Inversion of the cyclopropyl radical with a breathing coordinate

In the cyclopropyl radical (SMILES [CH]1CC1), let x be the part of the nuclei's displacement that changes sign when the pyramid at the three-coordinate C inverts, and y the accompanying part that does not, in mass-weighted units of 0.638 and 0.202 √u Å. In cm⁻¹, on the whole plane,

H = −41.5 ∂²/∂x² − 415 ∂²/∂y² + V(x) + 4690(y − x²)², V = −1333.4x² + 598.2x⁴ + 104x⁶.

The surface was fitted to B3LYP/def2-TZVPP energies near the valley, for |x| ≤ 1.25 (rms error 100 cm⁻¹); the rounded numbers define H. With other modes frozen and an approximate barrier, its splittings can be far from the molecule's. Bound the lowest levels that are even and odd in x, E₀ and E₁, and δ = E₁ − E₀. All claims are about this model, not about experiment.

Bounds, including intermediate ones, derived ones and any figure marked "at least", are rounded outwards (lower ones down, upper ones up). Percentages and values of δ come from the printed numbers.

The valley y = x² has minima of −639.7 at x = ±0.950. At each x, the motion in y is an oscillator with ground energy √(415·4690) ≥ 1395.116. Replacing it by that number lowers H (Brattsev and Epstein's form of the Born–Oppenheimer bound). The remaining −41.5 d²/dx² + V has certified levels above −321.092 and −297.020, so E₀ and E₁ are at least 1074.024 and 1098.096.

The same oscillator state, f(x)exp(−a(y − x²)²/2) with a = √(4690/415), gives Born and Huang's upper bounds. Its dependence on x adds 2·41.5·ax² ≤ 279.1x² to V, and the levels are at most 1235.520 and 1295.455. Holding the Gaussian at y = 0.14 instead turns V into 91.924 − 2646.6x² + 5288.2x⁴ + 104x⁶, and gives 1446.060 and 1711.830.

For a convergent lower bound, set aside 0.1 of the spring as a fixed oscillator:

4690(y − x²)² = 469(y − 0.14)² + 4221S² − (469/0.9)(x² − 0.14)², S = y − 0.14 − (x² − 0.14)/0.9.

V plus the negative term is about −6320.014 + 2083.04x² + (701.089 + 104x²)(x² − 3)². So H is two oscillators, with quanta 588.04 and 882.35, plus squares. Bazley and Fox's S² ≥ SPS, with P the projector on products of N states in x, of one parity, and L in y, and the like for the other squares, leaves a finite matrix. The upper ends are Ritz values in (N + 2) × (L + 1) states. Past 8 × 6, each row is the tightest on E₀ of three sizes tried.

N × L | E₀ | E₁ | δ | time
3 × 2 | [−1328, 1583] | [−612, 1669] | [−2195, 2997] | 20 ms
4 × 3 | [148, 1422] | [635, 1460] | [−787, 1312] | 20 ms
6 × 4 | [958, 1312] | [989, 1363] | [−323, 405] | 30 ms
8 × 6 | [1131, 1236] | [1172, 1281] | [−64, 150] | 50 ms
8 × 11 | [1201.3, 1206.4] | [1246.1, 1250.7] | [39.7, 49.4] | 70 ms
11 × 15 | [1204.74, 1205.07] | [1249.20, 1249.50] | [44.13, 44.76] | 200 ms
15 × 20 | [1204.965, 1204.976] | [1249.4068, 1249.4161] | [44.430, 44.452] | 600 ms
20 × 27 | [1204.97231, 1204.97257] | [1249.41310, 1249.41335] | [44.44053, 44.44104] | 2.1 s

This passes the adiabatic lower bound at 8 × 6. Relative to the zero-point energy 1840, that bound is off by 7.1%, Born and Huang's by 1.7% and the fixed Gaussian's by 13%. For this model of the cyclopropyl radical, the best bounds above give 44.44053 ≤ δ ≤ 44.44104. Differences of one-sided bounds are not bounds: the valley alone gives δ ≈ 24.072 (too low), Born and Huang's state gives δ ≈ 59.935 (too high) and the fixed Gaussian gives δ ≈ 265.77 (too high). E₀ lies below the saddle's energy plus the zero-point energy in y, by at least 190.

Gaps and ratios use the printed bounds unless stated. Intermediate decimals and uncertified values are each rounded from full precision.